Be³⁺ in an anisotropic trap, m = 1, odd in z: a short moment bootstrap, with its complete proof

An electron moves at distance r from a charge 4 fixed at the origin, and at distance ρ from the z axis. A harmonic trap centred on the origin has frequency 1 along z and 3 across. E is the lowest level with angular momentum 1 about the z axis that is odd in z. In atomic units
  H = −∇²/2 + V, with V = −4/r + 9ρ²/2 + z²/2.
A large variational calculation gives a computed E, which guides the searches but is not used in the proofs. The task is to bound E from both sides without a basis set, by a proof that can be checked by hand.

The configurations are 0 ≤ ρ ≤ r, and V = −4/r + r²/2 + 4ρ². The lowest state is unique and has no nodes beyond those that its symmetry forces, so it is χ times a function of r and ρ, where χ = (x + iy)z. As ∇²χ = 0, ∇²(χf) = χΔf, where Δf = ∇²f + 2∇χ·∇f/χ. Then
  |∇r|² = 1, |∇ρ|² = 1, ∇r·∇ρ = ρ/r, Δr = 6/r, Δρ = 3/ρ.

Let ψ be the lowest state, ⟨X⟩ the mean of X with weight |ψ|², and g = ∇ ln(ψ/χ). For any function f, ⟨f(H − E)⟩ = 0, which after integrating by parts reads
  ⟨f|g|²/2 + f(V − E) − Δf/4⟩ = 0.
For any vector field Y, integrating by parts gives
  ⟨Y·g + div Y/2⟩ = 0,
where div includes the weight |χ|², so that div(h∇v) = ∇h·∇v + hΔv. Here Y and ∇f must stay bounded near the charges, have no jumps, and grow at most like a power, so that no boundary term is left. The bootstrap keeps a few of these identities, forgets that they come from a wave function, and allows any probability distribution of the configuration and of g that satisfies them. The bound is the lowest energy of any allowed distribution. An identity that this distribution already satisfies can't improve it alone. One that it violates may not either, if other distributions tie with it. To prove a bound, add the identities with multipliers, so that f and Y become sums, and κ multiplies the virial theorem, ⟨|g|²/2 − V′/2⟩ = 0, where V′ is the derivative of V with respect to a dilation, which multiplies each term by its degree in length. Completing the square in g gives
  ⟨f(V − E) − κV′/2 − Δf/4 + div Y/2 − |Y|²/(2(f + κ))⟩ ≤ 0, provided that f ≥ 0 and f + κ ≥ 0.
So if the function in these brackets is nowhere negative with E₀ in place of E, then (E − E₀)⟨f⟩ ≥ 0, and E ≥ E₀. “Proved” means that this was verified rigorously for all configurations by Bernstein subdivision. Proved bounds are rounded outwards. Limits are for ε → 0⁺, and a vanishing probability can still add to a mean that is large there. The distributions are rounded, so they meet even the kept identities only to within about 3% of their terms.

Each round scans a list of 11 simple identities for single additions, taking each f with its matching Y. It also looks for groups, by adding all the identities up to some degree and, if they gain, dropping the least useful in turn. It sets aside additions that gain too little, are numerically doubtful, or would bring more than 6 new identities or 9 in all. Of the rest it keeps the one with the largest estimate of ln(old gap/new gap)/(n + 1), even if another has a better bound. Here n is the number of identities added, and the gap is to the computed E. Any other additions shown are picked afterwards, and only if their bounds are worse and don't nearly tie. The tests on the distributions also come afterwards, and play no part in the choice.

Start with (1) and (2):
  (1) f = 1: ⟨|g|²⟩/2 − 4⟨1/r⟩ + ⟨r²⟩/2 + 4⟨ρ²⟩ − E = 0.
  (2) Y = ∇r: ⟨∇r·g⟩ + 3⟨1/r⟩ = 0.
With f = 1 and Y = 2∇r, E ≥ 0.3 is proved.

Round 1. Some of the candidate identities:
  (3) The virial theorem, from ⟨[H, G]⟩ = 0 for the generator G of dilations: ⟨|g|²⟩/2 − 2⟨1/r⟩ − ⟨r²⟩/2 − 4⟨ρ²⟩ = 0.
  (4) f = r: ⟨r|g|²⟩/2 − 3⟨1/r⟩/2 − 4 + ⟨r³⟩/2 + 4⟨rρ²⟩ − E⟨r⟩ = 0.
  (5) Y = r∇r: ⟨r∇r·g⟩ + 7/2 = 0.
  (6) Y = ρ∇ρ: ⟨ρ∇ρ·g⟩ + 2 = 0.
Adding identities to those kept so far would give (computed):
  (3): no gain (meaning under about 1% of what is left to gain)
  (4) and (5): E ≥ 0.7
  (6): E ≥ 3.3
Keep (6). With f = 1 and Y = 2.1∇r + 1.45ρ∇ρ, E ≥ 3.29 is proved.
The allowed distribution with the lowest energy is about this one (computed), which no wave function has:
  probability 0.66 at r = 0.89, ρ = 0.89 (perpendicular to the axis), with g = −2.1∇r − 1.29∇ρ
  probability 0.34 at r = 1.33, ρ = 0 (along the axis), with g = −2.1∇r

Round 2. Some of the candidate identities, tested on this distribution with E = 3.29:
  (5) as above.
    Here the left side is −2.94 + 3.50 ≈ 0.56.
  (3) as above.
    Here the left side is 4.54 − 1.99 − 0.56 − 2.09 ≈ −0.10.
Adding identities to those kept so far would give (computed):
  (5): E ≥ 3.60
  (3): no gain
Keep (5). The optimum is near f = 1 and Y = (1.39 + 0.723r)∇r + 1.5ρ∇ρ.
The search goes on, and adds identities in three more rounds. A short proof is then sought for each round in turn, from the last back, and this is the latest round that gives one. The best bound proved along the way, by Bernstein subdivision, is E ≥ 3.9287, with f = 1 + 0.023r² + 0.044ρ² and Y = (1.348 + 0.733r + 0.07r² + 0.28ρ²)∇r + (1.21ρ + 0.36rρ)∇ρ.

For a short proof, settle for E₀ = 3.56. Try larger and larger scales for the multipliers, rounding them to whole numbers one at a time and optimizing the rest again. The shortest proof found has f = 12 and Y = (16 + 9r)∇r + 18ρ∇ρ. Then
  Δf = 0
  div Y = 96/r + 135
  |Y|² = (16 + 9r)² + 36ρ²(16 + 9r)/r + 324ρ²
  U = f(V − E₀) − Δf/4 + div Y/2 = 24.78 + 6r² + 48ρ²
No term of f is negative, so it remains to show that 2fU ≥ |Y|². Multiply by D = 25r, which is positive:
  2DU = 1239r + 300r³ + 2400rρ²
  D|Y|² = 6400r + 7200r² + 14400ρ² + 2025r³ + 16200rρ²
  N = D(2fU − |Y|²) = 8468r − 7200r² − 14400ρ² + 1575r³ + 12600rρ²
Put ρ = rv, with r ≥ 0 and 0 ≤ v ≤ 1. Then
  N = 8468r − 7200r² + 1575r³ − 14400r²v² + 12600r³v²
Rounding each coefficient down gives N ≥ 10Q, where
  Q = rQ₁
  Q₁ = 846 − 720r + 157r² − 1440rv² + 1260r²v² = 69(7 − 3r − 6rv²)²/4 + 621r²v²(1 − v²) + 3/4 + 9r/2 + 7r²/4 + 9rv² + 18r²v²
In the final forms, every term is a product of squares and of factors that are nonnegative in the allowed ranges, so N ≥ 0 everywhere, and E ≥ 3.56.

For an upper bound, try ψ = χP exp(−S), with S = αr and P a polynomial. With the parameters optimized (computed), a constant polynomial gives 4.619. Add up to three more terms, one at a time, for as long as each closes at least 5% of the gap to the computed E and leaves the working short.
For the first of them, eight candidates are tried. The best, and a few of those that do clearly worse, would give:
  r² − ρ²: 4.288
  ρ⁴: 4.451
  r⁴: 4.345
  r: 4.359
  ρ²: 4.265
Keep ρ².
The other seven are tried for the next term, and are listed in the same way:
  r: 4.034
  r²: 4.149
  r⁴: 4.237
  ρ⁴: 4.137
Keep r.
The other six are tried for the next term. The best, ρ⁴, would give 4.030, which gains too little, so it is not kept.

Take S = 11r/3 and P = 1 − 18ρ² + 34r. By the variational principle E ≤ ⟨WP² + |∇P|²/2⟩/⟨P²⟩, where ⟨X⟩ is now the mean of X with weight |χ|² exp(−2S). Here
  W = V + ΔS/2 − |∇S|²/2 = 7/r − 121/18 + r²/2 + 4ρ²
  P² = 1 + 68r + 1156r² − 36ρ² − 1224rρ² + 324ρ⁴
  |∇P|²/2 = 578 − 1224ρ²/r + 648ρ²
Averaged over directions with weight |χ|², ρ² → 4r²/7, ρ⁴ → 8r⁴/21 and ρ⁶ → 64r⁶/231. The radial integral has the weight r⁶, with r from 0 to ∞. Every integrand is then a polynomial times an exponential, and ∫rⁿ exp(−kr) = n!/kⁿ⁺¹.
With the exact means, ⟨P²⟩ ≈ 569.50 and ⟨WP² + |∇P|²/2⟩ ≈ 2298.4, which proves E ≤ 4.036.

Together, 3.56 ≤ E ≤ 4.036, a window of 0.476.